Boundary terms in a cluster bound for the infinite-U Hubbard model on the Cairo pentagonal lattice at n = 5/12

Spin-½ electrons move on an infinite two-dimensional lattice with sites A, B, C, D, E and F in each cell, and the operators c are projected so that no site is doubly occupied. Each cell's bonds, with the far end's cell offset in brackets, are of two types:
  α: A–C, A–E, B–D, B–E, B–F(1,0), D–A(1,0), B–C(0,1), F–A(0,1)
  β: C–D, E–F
Coordination numbers are 4 for A and B, and 3 for C, D, E and F.

  H = −Σ_bonds t T_ij,

with T_ij = Σ_σ (c†_iσ c_jσ + h.c.) and n_i = n_i↑ + n_i↓. Here t = −1. There are n = 5/12 electrons per site, or 5/2 per cell, and e is the ground-state energy per site.

Take the cluster A00 B00 C00 D00 E00 F00, with sites numbered 1 to 6 in that order. Sites are named by position, so B10 is site B of cell (1,0). Which equalities between the means of equivalent operators raise its lower bound on e most, once the weights of H's own terms are optimized?

Bounds are rounded outwards (lower ones down, upper ones up). Gaps and percentages come from the printed numbers.

Averaging a ground state over the lattice's symmetries keeps its energy and gives equivalent terms equal means. The equivalent sites are A ~ B and C ~ D ~ E ~ F. So if a cluster operator h has the same total coefficient, for each type of term, as one cell of H − μ Σ n_i, then 6e − 2.5μ = ⟨h⟩, which is at least the lowest level λ of h over all sectors of particle number and Sᶻ. Each bound has its own best μ, and a cluster's means refer to a mixture of the lowest states of h with the right density. The cluster has the bonds α 13 15 24 25, β 34 56. Equal weights give
  h = 2(T_13 + T_15 + T_24 + T_25) + (T_34 + T_56) − μ[(n_1 + n_2 + n_3 + n_4 + n_5 + n_6)],
and e ≥ −1.0408 at μ ≈ −0.49. The largest sector has 90 states. Some of the means that should agree are (uncertified)
  T_13 −0.742, T_15 −0.581;
  T_34 −0.489, T_56 −0.464;
  n_3 0.424, n_5 0.440, n_6 0.289.
The optimized weights, at μ = −0.94, round to
  h = 1.99(T_13 + T_24)/2 + 6.01(T_15 + T_25)/2 + 0.28 T_34 + 1.72 T_56 + 1.88(n_1 + n_2)/2 + 1.07(n_3 + n_4)/2 + 2.36 n_5 + 0.33 n_6.
With 0, 1, 2, … electrons the lowest levels are about 0.00, −3.17, −3.622, −3.618, −2.66, −0.68, 5.64. The proved minimum gives e ≥ [−3.6217 − 0.94 × 2.5]/6 ≥ −0.9953. A separate certificate, not shown, has less rounded coefficients, and its own minimum over all particle numbers gives −0.9949.

Upper bounds come from trial states. Uncorrelated sites, filled at random, have energy 0. A Fermi sea with one fixed spin direction on each site (a net spin of 0.21 per site) gives e ≤ −0.7863. Separate strips holding 9/10 of the bonds, in matrix-product states of bond dimension 50, give e ≤ −0.7513. A gap is the distance from a lower bound to −0.7863, relative to the energy 0.7863 gained over the uncorrelated sites.

If operators O₁ and O₂ are equivalent in the lattice, a multiple of O₁ − O₂ may be added to h, and the best one forces ⟨O₁⟩ = ⟨O₂⟩. Below, operators are averaged over the permutations generated by (1 2)(3 4). We write S_i for the spin at i and S_ij = ½ c†_i σ c_j + h.c. (σ being the Pauli matrices). For the five types of operator whose means disagree most, among simple ones on up to three orbitals, imposing just the most violated relation gives
  T_16 − T_14, with mean 0.291: e ≥ −0.9813;
  n_5 T_16 − n_3 T_14, with mean 0.232: e ≥ −0.9787;
  S_6·S_15 − S_3·S_24, with mean 0.176: e ≥ −0.9799;
  S_1·S_56 − S_1·S_34, with mean 0.132: e ≥ −0.9744;
  S_1·S_4 − S_1·S_6, with mean 0.104: e ≥ −0.9797.
Each step below makes such trials and keeps the best, reoptimizing all coefficients. An arrow is a translation, and ~ another symmetry.
step | O₁ | O₂ | their sites | ⟨O₁⟩, ⟨O₂⟩ before | both after | lower bound | its rise as a share of the starting gap
1 | S_1·S_56 | S_1·S_34 | A00 E00 F00 ~ A00 C00 D00 | 0.091, −0.041 | −0.026 | −0.9744 | 10%
2 | n_3 T_24 | n_6 T_15 | C00 B00 D00 ~ F00 A00 E00 | −0.186, −0.224 | −0.208 | −0.9717 | 1.3%
3 | S_1·S_5 | S_1·S_3 | A00 E00 ~ A00 C00 | 0.009, 0.003 | 0.008 | −0.9714 | 0.1%
4 | n_1 S_5·S_6 | n_1 S_3·S_4 | A00 E00 F00 ~ A00 C00 D00 | 0.002, −0.003 | 0.002 | −0.9707 | 0.3%
5 | S_3·S_14 | S_5·S_16 | C00 A00 D00 ~ E00 A00 F00 | −0.023, −0.034 | −0.033 | −0.9693 | 0.7%
6 | n_1 n_6 | n_1 n_4 | A00 F00 ~ A00 D00 | 0.167, 0.154 | 0.159 | −0.9687 | 0.3%
7 | n_5 T_16 | n_3 T_14 | E00 A00 F00 ~ C00 A00 D00 | −0.018, −0.028 | −0.026 | −0.9686 | 0.05%
8 | S_5·S_6 | S_3·S_4 | E00 F00 ~ C00 D00 | 0.003, −0.003 | −0.003 | −0.9683 | 0.1%
9 | n_1 T_34 | n_1 T_56 | A00 C00 D00 ~ A00 E00 F00 | −0.145, −0.152 | −0.150 | −0.9680 | 0.1%
10 | T_16 | T_14 | A00 F00 ~ A00 D00 | 0.246, 0.239 | 0.241 | −0.9680 | 0%
11 | n_3 n_4 | n_5 n_6 | C00 D00 ~ E00 F00 | 0.117, 0.113 | 0.114 | −0.9679 | 0.05%

At step 2 the largest mismatch, 0.108 between T_14 and T_16, would have gained 0.0012, against 0.0027 for the one kept.

Optimizing the weights of H's terms imposes 4 relations and gives −0.9949. Whole families add to that:
family | more relations | lower bound | share of that gap closed
+ n_k T_ij | 3 | −0.9715 | 11%
+ S_k·S_ij | 3 | −0.9726 | 11%
+ S_i·S_j | 3 | −0.9791 | 7.6%
+ T_ij | 1 | −0.9813 | 6.5%
+ n_k S_i·S_j | 3 | −0.9873 | 3.6%
+ n_i n_j | 3 | −0.9941 | 0.4%
+ the families on up to two orbitals together | 7 | −0.9760 | 9.1%
+ the families on up to three orbitals together | 17 | −0.9674 | 13%
The single families' largest mismatches at the optimized weights are n_5 T_16 0.107 against n_3 T_14 −0.125; S_6·S_15 0.132 against S_3·S_24 −0.044; S_1·S_4 0.019 against S_1·S_6 −0.085; T_16 0.408 against T_14 0.117; n_1 S_3·S_4 0.004 against n_1 S_5·S_6 −0.008; n_5 n_6 0.112 against n_3 n_4 0.097.
The family n_k n_i n_j, with one relation, gains next to nothing alone and has no row. The last row took 0.3 s from a warm start, and the eleven chosen relations reach 98% of its gain over their starting point.

The gap 0.1811 of the best bound splits among the terms of H by the difference of their uncertified means:
term | coefficient per site | mean in the bound | in the best trial state | part of the gap
T_ij on α bonds | 4/3 | −0.6096 | −0.4472 | 0.2165
T_ij on β bonds | 1/3 | −0.4637 | −0.5701 | −0.0355
These approximate parts add up to 0.1810.

Result: −0.9674 ≤ e ≤ −0.7863, a gap of 23%. The lower bound comes from adding the families on up to three orbitals together, by a separate certificate that is not shown.